Bose–Hubbard model on the body-centred cubic lattice at fixed chemical potential: moment bootstrap

Each site of the infinite body-centred cubic lattice holds any number of bosons, n = b†b. A site has 8 neighbours.
H = −Σ_⟨ij⟩ (b_i†b_j + h.c.) + 4 Σ n_i(n_i − 1) − Σ n_i.
Bound e, the lowest energy per site over all particle numbers.

Bounds and proved ranges are rounded outwards (lower ends down, upper ends up). Gaps come from the rounded bounds.

For a first lower bound, dropping (b_i − b_j)†(b_i − b_j) ≥ 0 from every bond leaves 4n(n − 1) − 9n on each site. For n = 0, 1, 2, … this convex function starts 0, −9, −10, −3, 12, so e ≥ −10.

Trial states give the upper bounds −6.522 from a mean-field product with ⟨n⟩ = 1.37 and |⟨b⟩| = 1.12; −6.538 from a product of clusters of 4 sites.

The bootstrap works with the moments of a large periodic lattice's ground state, which stays a ground state when averaged over the space group, complex conjugation and the global phase. Let 1 be a neighbour of site 0, and average over the choices. Then
e = −⟨n⟩ + 4⟨b†²b²⟩ − 8⟨b₀†b₁⟩.
Minimizing this under constraints that the ground state obeys gives a lower bound. For any operators O, the matrix ⟨O†O′⟩ is positive (positivity), and ⟨[H, O]⟩ = 0 (stationarity). As no O can lower the energy, the matrix G(O, O′) = ½⟨O†[H, O′] + O′†[H, O]⟩ is positive too (stability). For example,
G(b, b) = ⟨n⟩ − 8⟨b†²b²⟩ + 8⟨b₀†b₁⟩
G(b†, b†) = −1 + 15⟨n⟩ + 8⟨b†²b²⟩ − 8⟨b₀†b₁⟩
G(n, n) = 8⟨b₀†b₁⟩
G(b², b²) = −6⟨b†²b²⟩ − 16⟨b†³b³⟩ + 16⟨b₀†²b₀b₁⟩
G(b†b², b†b²) = −7⟨b†²b²⟩ − 23⟨b†³b³⟩ − 8⟨b†⁴b⁴⟩ + 16⟨b₀†²b₀b₁⟩ + 8⟨b₀†³b₀²b₁⟩
G(b†², b†²) = 12 + 120⟨n⟩ + 102⟨b†²b²⟩ + 16⟨b†³b³⟩ − 32⟨b₀†b₁⟩ − 16⟨b₀†²b₀b₁⟩
G(b, b†b²) = −7⟨b†²b²⟩ − 8⟨b†³b³⟩ + 8⟨b₀†²b₀b₁⟩

The first rung is positivity for the operators 1, b₀², b₀³, and b, b† and n on site 0 and its 8 neighbours. Later rungs add stationarity and stability, which grow with the moments in use, and these groups of operators with their adjoints (not counting any that the first rung has):
hops (16 operators): b_i†b_j, n_j on bonds at site 0
cubics (82 operators): b_i, n_i b_i, n_i b_j, b_i†b_j² on the hops' bonds
pairs (33 operators): b_i², b_i b_j there
quartics (49 operators): b_i†²b_i², b_i†²b_i b_j, n_i n_j there
integers: ⟨O†(n₀ − m)(n₀ − m − 1)O′⟩ is positive, for m = 0…3 and O of degree 2 or less
Each dual certificate is checked in interval arithmetic. Its residual is controlled by a priori bounds ⟨b†ᵏbᵏ⟩ ≤ 2.2, 2.4, 3.3, 5.2, … for k = 1, 2, …, which follow from G(bᵏ, bᵏ) ≥ 0.

Each row keeps the earlier constraints. Where there was a choice, the first column shows the gap that each candidate would leave, and the best was taken. Gaps to −6.538 are relative to the size of the best trial state's hopping energy, which is 10.0.
gap if added | added | moments | largest matrix | e ≥ | gap | seconds (other candidates excluded)
– | first rung | 11 | 10 | −10.563 | 40% | 0.03
– | stationarity and stability | 18 | 10 | −10.563 | 40% | 0.04
hops 7.2%, cubics 11%, pairs 40%, quartics 31%, integers 35% | hops | 87 | 26 | −7.259 | 7.2% | 0.1
cubics 4.1%, pairs 5.6%, quartics 3.7%, integers 7.2% | quartics | 215 | 75 | −6.912 | 3.7% | 0.8
cubics 3.1%, pairs 3.7%, integers 3.4% | cubics | 611 | 75 | −6.846 | 3.1% | 4
pairs 3.1%, integers 3.1% | pairs | 611 | 75 | −6.845 | 3.1% | 4
– | integers | 611 | 75 | −6.844 | 3.1% | 5
The last rung has 36 stationarity equations. Its gap is 6.0% without stability, 4.5% without hops, 4.1%* without quartics, 3.4% without cubics and still 3.1% without any one of stationarity, pairs or integers. An asterisk means that the solver stalled short of the optimum, and the entry is the best that was certified with those constraints or some of them.

Some optimal moments of the first and last rungs follow. They are uncertified, and quantities at an optimum use their unrounded values. Extremizing a moment on the last rung, with the energy held below the best trial state's, proves a range for it. A dash marks a first-rung moment that isn't in e, or a range that wasn't calculated.
moment | first rung | last rung | proved range
⟨n⟩ | 1.62 | 1.39 | 1.25 to 1.46
⟨b†²b²⟩ | 1.02 | 1.21 | 0.93 to 1.36
⟨b₀†b₁⟩ | 1.62 | 1.29 | 1.12 to 1.35
⟨n₀n₁⟩ | – | 1.855 | –
⟨b†³b³⟩ | – | 0.618 | –
At the last optimum, G(b, b†b²)² ≤ G(b, b) G(b†b², b†b²) reads 2.13² ≤ 2.00 × 5.40. The density is strictly between 1 and 2, which excludes a Mott insulator of integer filling. In all, −6.844 ≤ e ≤ −6.538. Fitted to the last rung's moments, the operator A ≈ b₀ + 0.41n₀b₀ − 0.16 Σ_j b_j + 0.013n₀ Σ_j b_j − 0.032 Σ_j n_j b_j has ⟨A†A⟩ = 0.000040 before rounding, against 1.4 for its first term alone, so its square is a nearly tight constraint.

With stationarity, stability, hops, quartics and cubics added, at other chemical potentials:
coefficient of Σ n | e ≥ | trial state's e | ⟨n⟩
3 | −2.36 | −2.14 | 0.68 to 0.92
1 | −4.33 | −4.06 | 0.97 to 1.20
−3 | −9.90 | −9.54 | 1.52 to 1.73
−5 | −13.48 | −13.09 | 1.79 to 1.99